The transverse-field Ising model on a closed ladder of 8 rungs with crossed diagonals, at Γ = 4

With Pauli matrices on 16 sites, H = C − Γ Σ Xᵢ and C = Σ J ZᵢZⱼ over 40 bonds:
J = 2 on 1–9, 2–3, 3–4, 6–7, 7–8, 10–11, 12–13, 13–14, 15–16
J = 1 on 1–2, 1–8, 2–10, 3–11, 4–5, 4–11, 4–13, 5–6, 6–13, 6–15, 7–15, 8–16
J = −1 on 1–10, 1–16, 2–9, 2–11, 3–10, 3–12, 4–12, 5–12, 5–13, 5–14, 6–14, 7–14, 7–16, 8–9, 8–15, 9–10, 9–16, 11–12, 14–15
Bound the lowest energy E₀.

Bounds are rounded outwards (lower ones down, upper ones up), and the values g(b) are rounded down before they are summed. Errors come from the printed bounds.

C is least, −33, in 2 configurations, such as {2,4,6,8,9,11,12,14,15} down, which frustrates 3–12, 4–11, 5–12, 5–14, 6–15, 7–14, 9–10, 9–16. So −33 − 16×4 = −97 ≤ E₀ ≤ −64, the energy with every X = 1. Give each site half of its bonds' energy, of size at most ½Σ|J|. Xᵢ anticommutes with that, so E₀ ≥ −√(4² + 2.5²) − 12×√(4² + 3²) − 3×√(4² + 3.5²) ≥ −80.663.

No off-diagonal element is positive, so E₀ ≥ min Hψ/ψ over configurations, for any ψ > 0 (Barta). Take ψ = r^(C/2) with r = 0.8885. If flipping site i raises C by 2bᵢ, then Hψ/ψ = Σ g(bᵢ) with g(b) = −b/2 − 4×0.8885ᵇ, which is at least −5.249 at b = 7, −4.968 at 6, −4.715 at 5, −4.493 at 4, −4.306 at 3, −4.158 at 2, −4.054 at 1, −4 at 0, −4.002 at −1, −4.067 at −2, −4.203 at −3, −4.419 at −4, −4.724 at −5, −5.131 at −6, −5.651 at −7. The worst configuration at 8 of the 33 values of C:
C | configurations | down spins of the worst | Hψ/ψ
−33 | 2 | {2,4,6,8,9,11,12,14,15} | g(7) + 3g(6) + 2g(5) + 6g(4) + 3g(2) + g(1) ≥ −73.069
−31 | 2 | {2,4,5,6,8,9,11,12,14,15} | 3g(6) + 3g(5) + 6g(4) + 3g(2) + g(−1) ≥ −72.483
−29 | 8 | {2,4,6,8,11,12,14,15} | g(7) + 2g(6) + 2g(5) + 6g(4) + 3g(2) + g(1) + g(−2) ≥ −72.168
−11 | 2590 | {2,8,9,11…15} | 5g(6) + 2g(4) + g(2) + 2g(1) + 2g(−2) + g(−3) + 2g(−4) + g(−5) ≥ −71.991
−1 | 6382 | {2…6,8,9,11,15} | g(7) + 2g(6) + g(4) + 4g(2) + 2g(0) + g(−3) + 2g(−4) + g(−5) + g(−6) + g(−7) ≥ −72.857
11 | 2608 | {1,3,9,10,12,13,14} | g(7) + g(6) + g(4) + g(2) + 2g(0) + g(−2) + g(−3) + 5g(−4) + 2g(−5) + g(−6) ≥ −71.812
13 | 1836 | {2…9,11,15} | g(6) + 5g(2) + 2g(0) + g(−3) + 2g(−4) + g(−5) + 2g(−6) + 2g(−7) ≥ −73.087
33 | 2 | {1,9,12,13,14} | 3g(−2) + g(−3) + 6g(−4) + 3g(−5) + 3g(−6) ≥ −72.483
The other 25 values of C give at least −72.627, so Barta's bound is E₀ ≥ −73.087.

The eigenvector certifies −68.42371 ≤ E₀ ≤ −68.42370. It has mean X ≈ 0.92, and weight ≈ 0.0026 on the 2 minima of C. Optimized Barta and Rayleigh bounds, with sizes counted after symmetry, and errors from that upper end relative to the 4.4237 that it gains below −64:
  log ψ ∝ C (1 parameter, 0.1 s): −73.072 (105%) and −68.314 (2.5%)
  a weight per bond (21 parameters, 0.5 s): −70.372 (44%) and −68.383 (0.92%)
  + ZᵢZⱼ at distance 2 (39 parameters, 2 s): −69.165 (17%) and −68.4194 (0.097%)
  + all ZᵢZⱼ (66 parameters, 4 s): −68.960 (12%) and −68.4217 (0.045%)
  + any function of each bᵢ (105 parameters, 31 s): −68.558 (3.0%) and −68.4235 (<0.01%)
Minimizing ⟨H⟩ subject only to ⟨O†O⟩ ≥ 0 needs no enumeration. It gives −68.690 (6.0%; 208 moments) with O spanned by 1 and single Paulis and −68.690 (6.0%; 784 moments, 0.4 s) with bond ZZ too.

The two simple lower bounds at other fields, each retuned, with wC shared out among the sites and the rest bounded by C's minimum:
Γ | w | anticommutation ≥ | r | Barta ≥ | E₀ ≤
0.25 | 0.1 | −36.04 | 0.58 | −33.64 | −33.15
1 | 0.3 | −44.85 | 0.729 | −37.99 | −35.42
3 | 0.9 | −68.54 | 0.8597 | −59.56 | −54.12
10 | 1 | −167.38 | 0.9516 | −163.84 | −161.69